Certified correlations of the spin-½ Heisenberg two-leg ladder with a field along z

Each cell n ∈ ℤ has spins aₙ and bₙ of length ½ (ħ = 1), and

H = Σₙ [aₙ·aₙ₊₁ + bₙ·bₙ₊₁ + aₙ·bₙ − 1.5 (aᶻₙ + bᶻₙ)].

Bound the mean of O = aₙ·bₙ, averaged over n, in every ground state, and then other correlations.

Bounds are rounded outwards (lower ones down, upper ones up). Widths come from the printed bounds.

The spectrum of O runs from −0.75 to 0.25. A matrix-product state of bond dimension χ = 48 has energy at most U = −1.3514 per cell. A ground state of H is a trial state for H + tΣₙO, so if that operator's energy is at least L(t), then t⟨O⟩ ≥ L(t) − U.

For t = 1, that operator is the sum of the translates of

K = 0.5 a₁·a₂ + 0.5 a₂·a₃ + 0.5 b₁·b₂ + 0.5 b₂·b₃ + 0.4 a₁·b₁ + 1.2 a₂·b₂ + 0.4 a₃·b₃ − 0.35 aᶻ₁ − 0.8 aᶻ₂ − 0.35 aᶻ₃ − 0.35 bᶻ₁ − 0.8 bᶻ₂ − 0.35 bᶻ₃.

The lowest sectors of K begin at −1.8091 for total Sᶻ = 0, −1.806 for 1 and −1.564 for 2. So ⟨O⟩ ≥ (−1.810 + 1.3514)/1 ≥ −0.459.

For t = −2, take

K = a₁·a₂ + b₁·b₂ − 0.5 a₁·b₁ − 0.5 a₂·b₂ − 0.75 aᶻ₁ − 0.75 aᶻ₂ − 0.75 bᶻ₁ − 0.75 bᶻ₂.

The lowest sectors of K begin at −(1 + 2√7)/4 ≈ −1.573 for total Sᶻ = 0, −1.5 for 1 and −1.25 for 2. So ⟨O⟩ ≤ (−1.573 + 1.3514)/(−2) ≤ 0.111.

Averaged over translations, any state's density matrix on the consecutive sites b₁, a₂, b₂, a₃, b₃, a₄, b₄, a₅ (written b₁…a₅) has equal marginals on its first and last six spins. Minimizing the energy over all such matrices, at round values of t picked with hindsight from the optimization below, gives:

t | L(t) | ⟨O⟩
−1 | −1.251 | ≤ −0.100
−0.5 | −1.274 | ≤ −0.154
−0.2 | −1.3338 | ≤ −0.088
0.2 | −1.4479 | ≥ −0.483
0.5 | −1.559 | ≥ −0.416
1 | −1.766 | ≥ −0.415

With t optimized for each side, and shown rounded, the interval closes as follows. Each row rests on separate certificates, which are not printed. Widths are fractions of the operator's spectral range.

best cluster tried of each length, by L(0) | L(0) | best t (lower, upper) | ⟨O⟩ | width | time
a₁…b₂ | −1.617 | 1.795, −1.795 | −0.610 to 0.110 | 72% | 0.05 s
a₁…a₃ | −1.519 | 1.09, −1.32 | −0.468 to 0.057 | 53% | 0.07 s
a₁…b₃ | −1.455 | 1.0, −0.827 | −0.435 to −0.022 | 41% | 0.1 s
a₁…a₄ | −1.401 | 0.81, −0.563 | −0.417 to −0.089 | 33% | 0.2 s
b₁…a₅ | −1.387 | 0.68, −0.4927 | −0.411 to −0.155 | 26% | 0.5 s

Without any U, b₁…a₅ allows −0.75 to 0.25; with U = −1.12499 (χ = 1), −0.613 to 0.121; with U = −1.27 (χ = 2), −0.492 to −0.029; with U = −1.3439 (χ = 4), −0.421 to −0.140.

The same method bounds other means. The last two columns, from the density matrix that gives L(0) and from the trial state, are uncertified.

operator | spectral range | proved on b₁…a₅ | width | at L(0) | trial state
aₙ·aₙ₊₁ | 1 | −0.410 to −0.136 | 27% | −0.296 | −0.275
aₙ·bₙ | 1 | −0.411 to −0.155 | 26% | −0.284 | −0.283
aᶻₙ | 1 | 0.054 to 0.286 | 23% | 0.170 | 0.173
aᶻₙbᶻₙ | 0.5 | −0.097 to 0.025 | 24% | −0.037 | −0.035
aˣₙbˣₙ + aʸₙbʸₙ | 1 | −0.321 to −0.155 | 17% | −0.247 | −0.248
bᶻₙaᶻₙ₊₁ | 0.5 | −0.022 to 0.085 | 21% | 0.028 | 0.033
bˣₙaˣₙ₊₁ + bʸₙaʸₙ₊₁ | 1 | 0.120 to 0.255 | 14% | 0.197 | 0.187
aᶻₙaᶻₙ₊₁ | 0.5 | −0.118 to 0.049 | 33% | −0.041 | −0.036
aˣₙaˣₙ₊₁ + aʸₙaʸₙ₊₁ | 1 | −0.309 to −0.180 | 13% | −0.255 | −0.239

The signs of ⟨aᶻₙbᶻₙ⟩, ⟨bᶻₙaᶻₙ₊₁⟩ and ⟨aᶻₙaᶻₙ₊₁⟩ stay open.